Orientation of ⁸⁹Y¹⁹F in 150 kV/cm and 600 GW/cm²

Treat ⁸⁹Y¹⁹F as a rigid linear rotor with B = 8.543 GHz. A static field of 150 kV/cm acts on its dipole of 2.08 D, and a nonresonant laser of 600 GW/cm², polarized along that field, acts on its polarizability anisotropy of −3.8 Å³ (B3LYP/def2-TZVPPD). The coupling is 0.5034 GHz per D·kV/cm and 0.3163 GHz per Å³·GW/cm². In units of B, rounded, with constants dropped and nuclear spin ignored,

H = J² − 18.4 cos θ + 84.4 cos²θ,

where θ is the angle between axis and field. The angular momentum J has projection M = 2 on the field. Bound the lowest energy E in this sector, and its ⟨cos θ⟩. All claims are about this model, not about experiment.

Bounds, including derived ones and the tabulated min U and max U, are rounded outwards (lower ones down, upper ones up). Slacks come from the printed numbers.

Put c = cos θ and write the state's θ dependence as (1 − c²)f(c). Then H takes f to −(1 − c²)f″ + 6cf′ + (6 − 18.4c + 84.4c²)f. Dropping the derivatives gives E ≥ 4.99, from c = 0.109. The field-free state f = 1 has ⟨c⟩ = 0 and ⟨c²⟩ = 1/7, so E ≤ 18.058.

For f = exp(∫W dc) the local energy is

U = 6 − 18.4c + 84.4c² + 6cW − (1 − c²)(W′ + W²),

and Barta's inequalities put E between its least and greatest values on [−1, 1]. The least is concave in W, so finding a good polynomial W is a convex problem.

W = 0.997 − 6.53c gives U ≈ 11.536 + 0.6028c − 2.9569c² − 13.0208c³ + 42.6409c⁴, with minima 11.445 at c = −0.15 and 11.444 at c = 0.3.

W = 1 − 6.6575c + 0.486c² − 2.3c³ gives U ≈ 11.6575 − 0.057c + 0.40319c² + 1.64409c³ − 6.26639c⁴ − 8.83549c⁵ + 25.5707c⁶ − 2.2356c⁷ + 5.29c⁸, with minima 11.6559 at c = −0.32, 11.6558 at c = 0.06 and 11.6558 at c = 0.44.

W = 0.99985 − 6.6742c + 0.4692c² − 2.2508c³ + 0.382c⁴ − 1.457c⁵ gives U ≈ 11.6745 + 0.007098c − 0.050505c² − 0.356804c³ + 1.482392c⁴ + 3.180808c⁵ − 9.871575c⁶ − 7.037942c⁷ + 18.168433c⁸ − 1.973712c⁹ + 4.581906c¹⁰ − 1.113148c¹¹ + 2.122849c¹², with minima 11.67387 at c = −0.46, 11.67373 at c = −0.11, 11.67373 at c = 0.22 and 11.67382 at c = 0.55.

In the table, Ritz's upper bound uses a polynomial f of one degree more than W. Degree 25 gives E ≤ 11.67653252, which is 6.38 below the field-free state's energy. Slack is the distance from min U up to that bound, relative to 6.38. The moments are those of the dual optimum, an uncertified distribution on the lowest points of U.

degree of W | min U | slack | max U | Ritz | ⟨c⟩ | ⟨c²⟩ | time
0 | 4.9 | 106% | 109 | 16.1 | 0.098 | 0.010 | 20 ms
1 | 11.44 | 3.7% | 64 | 12.67 | 0.108 | 0.062 | 50 ms
2 | 11.44 | 3.7% | 66 | 12.10 | 0.107 | 0.062 | 60 ms
3 | 11.655 | 0.34% | 47 | 11.79 | 0.108 | 0.064 | 80 ms
5 | 11.6737 | 0.044% | 36 | 11.6821 | 0.108 | 0.064 | 100 ms
7 | 11.67604 | 0.0077% | 29 | 11.67668 | 0.108 | 0.064 | 200 ms
10 | 11.676447 | 0.0013% | 26 | 11.67653255 | 0.108 | 0.064 | 400 ms

The state of degree 25 has ⟨c⟩ = 0.108 and ⟨c²⟩ = 0.064. Altogether 11.676447 ≤ E ≤ 11.67653252, or about 99.75 GHz for ⁸⁹Y¹⁹F. Barta's lower bound is closer than Ritz's upper one at degree 1, 2, 3 and 5. The constant W = 18.4/6 would make U flat, and the bound exact, if the cos²θ coupling were W² ≈ 9.40 in place of −84.4.

E is concave in the coupling x = 18.4 of cos θ, with slope −⟨cos θ⟩. Lower bounds on either side (each from its own W), with the Ritz bound at x (rounded up), therefore enclose the slope. W of degree 0 gives E ≥ 5 at x = −11.6 and E ≥ −1 at 48.4, so (5 − 12)/30 ≤ ⟨cos θ⟩ ≤ (12 + 1)/30, or −0.24 ≤ ⟨cos θ⟩ ≤ 0.44. W of degree 1 gives E ≥ 12.2 at x = 8.4 and E ≥ 10 at 28.4, so (12.2 − 11.7)/10 ≤ ⟨cos θ⟩ ≤ (11.7 − 10)/10, or 0.05 ≤ ⟨cos θ⟩ ≤ 0.17. W of degree 10 gives E ≥ 11.70862 at x = 18.1 and E ≥ 11.64373 at 18.7, so (11.70862 − 11.67654)/0.3 ≤ ⟨cos θ⟩ ≤ (11.67654 − 11.64373)/0.3, or 0.1069 ≤ ⟨cos θ⟩ ≤ 0.1094. The mean dipole of ⁸⁹Y¹⁹F along the field is between 0.2223 and 0.2276 D.

Gaps and ratios use the printed bounds unless stated. Intermediate decimals and uncertified values are each rounded from full precision. The final lower bound is the table's at degree 10.